Glauber dynamics of the Ising model with mixed couplings in a field on the square–octagon lattice

Every site of the square–octagon lattice (each site has 2 square bonds and 1 linking bond) has a spin + or −. A configuration's weight has a factor 5/2 per square bond with equal spins, 3/4 per linking bond with equal spins and 2 per +. At rate 1 each site is redrawn given the rest. Bound the generator's least nonzero decay rate Δ, for all large periodic systems whose sides are multiples of 6 cells.

All bounds and ranges are rounded outwards (lower limits down, upper ones up). The percentage width comes from the printed bounds.

Dobrushin's bound. A one-site difference between two coupled copies heals at rate 1. It spreads to a neighbour no faster than its influence, the total variation by which it changes that neighbour's law. So Δ ≥ 1 − Σ influence. Throughout, outside neighbours are treated as independent, even if shared or adjacent, which only adds cases. A site's law, as one neighbour (the partner) changes, with one row for each value of its odds:
other neighbours | odds +:− without the partner | P(+) if the partner is +, − | influence
square bond:
square +, linking + | 15:4 | 75/83, 3/5 | 126/415
square +, linking − | 20:3 | 50/53, 8/11 | 126/583
square −, linking + | 3:5 | 3/5, 6/31 | 63/155
square −, linking − | 16:15 | 8/11, 32/107 | 504/1177
linking bond:
square ++ | 25:2 | 75/83, 50/53 | 175/4399
square +− | 2:1 | 3/5, 8/11 | 7/55
square −− | 8:25 | 6/31, 32/107 | 350/3317
With the largest influences rounded up, 1 − (2·0.4283 + 1·7/55) gives Δ ≥ 0.0161.

Pairs. Minus the generator is a sum H of projectors hₓ = 1 − (conditional average over site x), which commute unless adjacent, so H² ≥ H + Σ{h,h′} over bonds. Also {h,h′} ≥ −c(h + h′), with c the two sites' maximal correlation given the rest. The largest distinct values:
bond | their odds without each other | joint weights | c²
square | 16:15, 16:15 | [[256,96], [96,225]] | 48384²/(352·321·352·321) = 0.1834
linking | 2:1, 2:1 | [[12,8], [8,3]] | 28²/(20·11·20·11) = 49/3025
So the largest c on each bond equals the largest influence, and this gains nothing on Dobrushin.

The coefficient of h may depend on the other sites, which h leaves alone. An exact check shows {h,h′} + ah + a′h′ ≥ 0 with these a, listed by the site's odds without its partner, for partner +, −:
square bond: 15:4 → 0.39, 0.24; 20:3 → 0.38, 0.14; 16:15 → 0.52, 0.36; 3:5 → 0.48, 0.38
linking bond: 25:2 → 0.04, 0.07; 2:1 → 0.11, 0.17; 8:25 → 0.08, 0.12
Over its bonds, a site's a add up to 2·0.39 + 0.04 = 0.82 amid square ++, linking +; 0.24 + 0.48 + 0.11 = 0.83 amid square +−, linking +; 2·0.38 + 0.07 = 0.83 amid square ++, linking −; 0.14 + 0.52 + 0.17 = 0.83 amid square +−, linking −; 2·0.38 + 0.08 = 0.84 amid square −−, linking +; 2·0.36 + 0.12 = 0.84 amid square −−, linking −. The largest possible sum is 0.84, so Δ ≥ 0.16.

Clusters. A semidefinite program shares the products in H² among the bonds and the connected sets of k sites, so that each set's Σb{h,h′} + Σah is ≥ 0 for every boundary. Then Δ ≥ 1 − Σa, summed over the sets that contain a site.
k | shapes | boundary cases | Δ ≥ (each a constant) | Δ ≥ (each a depends on the neighbours) | unknowns in the latter | seconds
2 | 2 | 16 | 0.0163 | 0.183 | 14 | 0.03
3 | 2 | 60 | 0.100 | 0.231 | 55 | 0.1
4 | 5 | 157 | 0.195 | 0.253 | 120 | 1
5 | 6 | 452 | 0.223 | 0.260 | 254 | 22
Without the positive products of non-neighbours, k = 5 gives 0.221.

Upper bound. Δ ≤ ⟨H²⟩/⟨H⟩ for any test function. Take Σεₓuₓ, with u = 1, −1 on +, − and ε changing sign across linking bonds only. With dₓ = hₓuₓ, the ratio is 1 + 2Σ_bonds Re(ε*ε′)⟨dd′⟩/Σ_sites |ε|²⟨d²⟩. Each average lies between its extremes over all boundary conditions of a surrounding patch:
patch | ⟨d²⟩ | ⟨dd′⟩ square | ⟨dd′⟩ linking | Δ ≤
6 sites (0.01 s) | 0.364 to 0.546 | −0.184 to −0.098 | 0.0221 to 0.0687 | 0.601
10 sites (0.02 s) | 0.447 to 0.533 | −0.179 to −0.115 | 0.026 to 0.0369 | 0.520
14 sites (0.03 s) | 0.463 to 0.528 | −0.175 to −0.146 | 0.0274 to 0.0362 | 0.396
20 sites (0.6 s) | 0.484 to 0.523 | −0.173 to −0.153 | 0.0297 to 0.0356 | 0.359
Per cell, the last is 1 + (−8·0.153 − 4·0.0297)/(4·0.523). So 0.260 ≤ Δ ≤ 0.359, a width of 28% of the upper bound.